A donor with three different masses

The masses along x, y and z are 1, 1.25 and 2.5. In effective atomic units H = ½p_x² + 0.4p_y² + 0.2p_z² − 1/r. Enclose E, the lowest level with odd parity under x → −x, odd parity under y → −y and even parity under z → −z, in the 3D continuum.

Bounds are rounded outwards (lower ones down, upper ones up), and each ε up to which W ≥ 0 is proved is rounded down. Gaps and percentages come from the printed numbers.

Lowering every inverse mass to 0.4 leaves a Coulomb level with n = 3, so E ≥ −1/(2·0.4·3²) ≥ −0.13889. The kinetic energy contains 0.2(p_x² + p_y² + p_z²), 0.2(p_x² + p_y²) and 0.1p_x². Each can take part of the charge, as a Coulomb problem in 3, 2 and 1 dimensions with n ≥ 3, 5/2 and 1. Shares in the ratio 3.6 : 2.5 : 0.2 give E ≥ −1/12.6 ≥ −0.07937. From above, the trial function r² e^(−λr) with nℓ, abs(m) = 3d, 2 has ⟨H⟩ = (29/70)λ² − (1/3)λ, and λ = 0.4 gives E ≤ −0.06704.

To prove E ≥ ε, show that H − ε has no negative eigenvalue. For a share t of the kinetic energy, write H − ε = [t(p² + λ²)/2 − 1/r] + W. The bracket is diagonal in the Sturmians, which are Coulomb functions with the common exponent λ and ⟨1/r⟩ = 1. Its entries are tλn − 1, with n = radial nodes + ℓ + 1, so only the first few are negative. W is a sum of squares ‖Xψ‖². Projecting each Xψ on a few Sturmians can only lower it, and leaves a finite matrix (Bazley–Fox).

Take t = 0.4, λ = 0.6 and ε = −0.07201, so that W = 0.3p_x² + 0.2p_y² + 0.00001. Drop the last term, which is positive. Let c₁ to c₅ be ψ's coefficients on (nℓ, abs(m)) = (3d, 2), (4d, 2), (5d, 2), (5g, 4), (5g, 2). The bracket is nonnegative on all others, and on these it gives
  −0.28c₁² − 0.04c₂² + 0.2c₃² + 0.2c₄² + 0.2c₅².
Projected on n ≤ 4, the term in p_x² adds
  0.2160(c₁ + (√6/12)c₂ − (√21/42)c₃ − (5/8)c₄ + (5√7/56)c₅)²
  + 0.1350(c₂ + (√14/7)c₃ + (√6/12)c₄ − (√42/84)c₅)²
  + 0.09000(c₃)²
  + 0.09000(c₄)²
  + 0.09000(c₅)².
The term in p_y² adds
  0.1440(c₁ + (√6/12)c₂ − (√21/42)c₃ + (5/8)c₄ + (5√7/56)c₅)²
  + 0.09000(c₂ + (√14/7)c₃ − (√6/12)c₄ − (√42/84)c₅)²
  + 0.06000(c₃)²
  + 0.06000(c₄)²
  + 0.06000(c₅)².
The sum has the diagonal 0.0800, 0.200, 0.419, 0.500, 0.371. Eliminating c₅ down to c₁ gives the pivots 0.371, 0.500, 0.417, 0.170, 0.014. With no negative pivots, E ≥ −0.07201.

Now every square is projected on n ≤ N + 1 and ℓ ≤ max ℓ + 1. The upper bound is Rayleigh–Ritz's on n ≤ N, with its own λ, and both are checked in interval arithmetic.
N | max ℓ | functions | λ | t | lower | upper | gap/binding | seconds, given λ
3 | 2 | 1 | 0.6 | 0.39 | −0.0709 | −0.0670 | 0.057 | 0.07
4 | 3 | 2 | 0.55 | 0.39 | −0.0697 | −0.0670 | 0.039 | 0.07
5 | 4 | 5 | 0.6 | 0.38 | −0.068577 | −0.068432 | 0.0021 | 0.07
7 | 6 | 14 | 0.6 | 0.38 | −0.0685233 | −0.0685086 | 2.1e-4 | 0.07
9 | 8 | 30 | 0.6 | 0.38 | −0.0685186 | −0.06851685 | 2.6e-5 | 0.08
12 | 11 | 70 | 0.8 | 0.21 | −0.068517315 | −0.068517177 | 2.0e-6 | 0.1
16 | 12 | 154 | 0.8 | 0.21 | −0.0685172256 | −0.0685172177 | 1.2e-7 | 0.2
The binding energy obeys 0.0685172177 ≤ −E ≤ 0.0685172256, and relative gaps use its lower end. The earlier lower bounds fall short of the best upper one by 103% (heaviest mass), 16% (split charge) and 5.1% (the worked projection).

At N = 9 and ε = −0.0685186, W = 0.31p_x² + 0.21p_y² + 0.01p_z² + 0.0001186. Without the term in p_x², the bound is −0.103; without p_y², the bound is −0.092; without p_z², the bound is −0.06890.

Keeping only the lowest angular momenta, at N = 9 and the same λ, with t searched afresh:
max ℓ | its weight in ψ at N = 16 (uncertified) | lower | upper
2 | 0.9734 | −0.0696 | −0.0670
4 | 0.0258 | −0.068544 | −0.068450
6 | 7.1e-4 | −0.0685192 | −0.0685144

At N = 9 and λ = 0.6, a small t leaves more Sturmians with tλn < 1, and a large t makes W ≥ 0 fail sooner:
t | 1/(tλ) | W ≥ 0 is proved up to ε = | lower
0.04 | 41.7 | −0.00720 | none found
0.1 | 16.7 | −0.01800 | none found
0.2 | 8.33 | −0.03600 | −0.0685203
0.38 | 4.39 | −0.06840 | −0.0685186
0.39 | 4.27 | −0.07020 | −0.07021

The best Ritz function's moments (uncertified), with the first trial's in brackets, are ⟨1/r⟩ ≈ 0.137 (0.133), ⟨x²⟩ ≈ 40.6 (37.5), ⟨y²⟩ ≈ 35.2 (37.5), ⟨z²⟩ ≈ 7.57 (12.5), ⟨p_x²⟩ ≈ 0.0638 (0.0686), ⟨p_y²⟩ ≈ 0.0731 (0.0686) and ⟨p_z²⟩ ≈ 0.0369 (0.0229).

Other levels, bounded the same way:
sector | level | lower | upper | level − E ≥ | ≤
even in x, even in y, even in z | 1 | −0.715848 | −0.715748 | −0.647331 | −0.647230
even in x, even in y, odd in z | 1 | −0.219996 | −0.219994 | −0.151479 | −0.151476
even in x, odd in y, even in z | 1 | −0.168795 | −0.168793 | −0.100278 | −0.100275

The sector's lowest level of H + gp_z² is concave in g, and its slope is the mean ⟨p_z²⟩. So the chords between lower bounds at ±g and E ≤ −0.0685172177 enclose that mean.
g | lower at g | lower at −g | mean ≥ | ≤
0.06 | −0.0665183735 | −0.0710261685 | 0.0333 | 0.0419
0.006 | −0.0682985196 | −0.0687408654 | 0.03644 | 0.03728
0.0006 | −0.0684951370 | −0.0685393636 | 0.03680 | 0.03691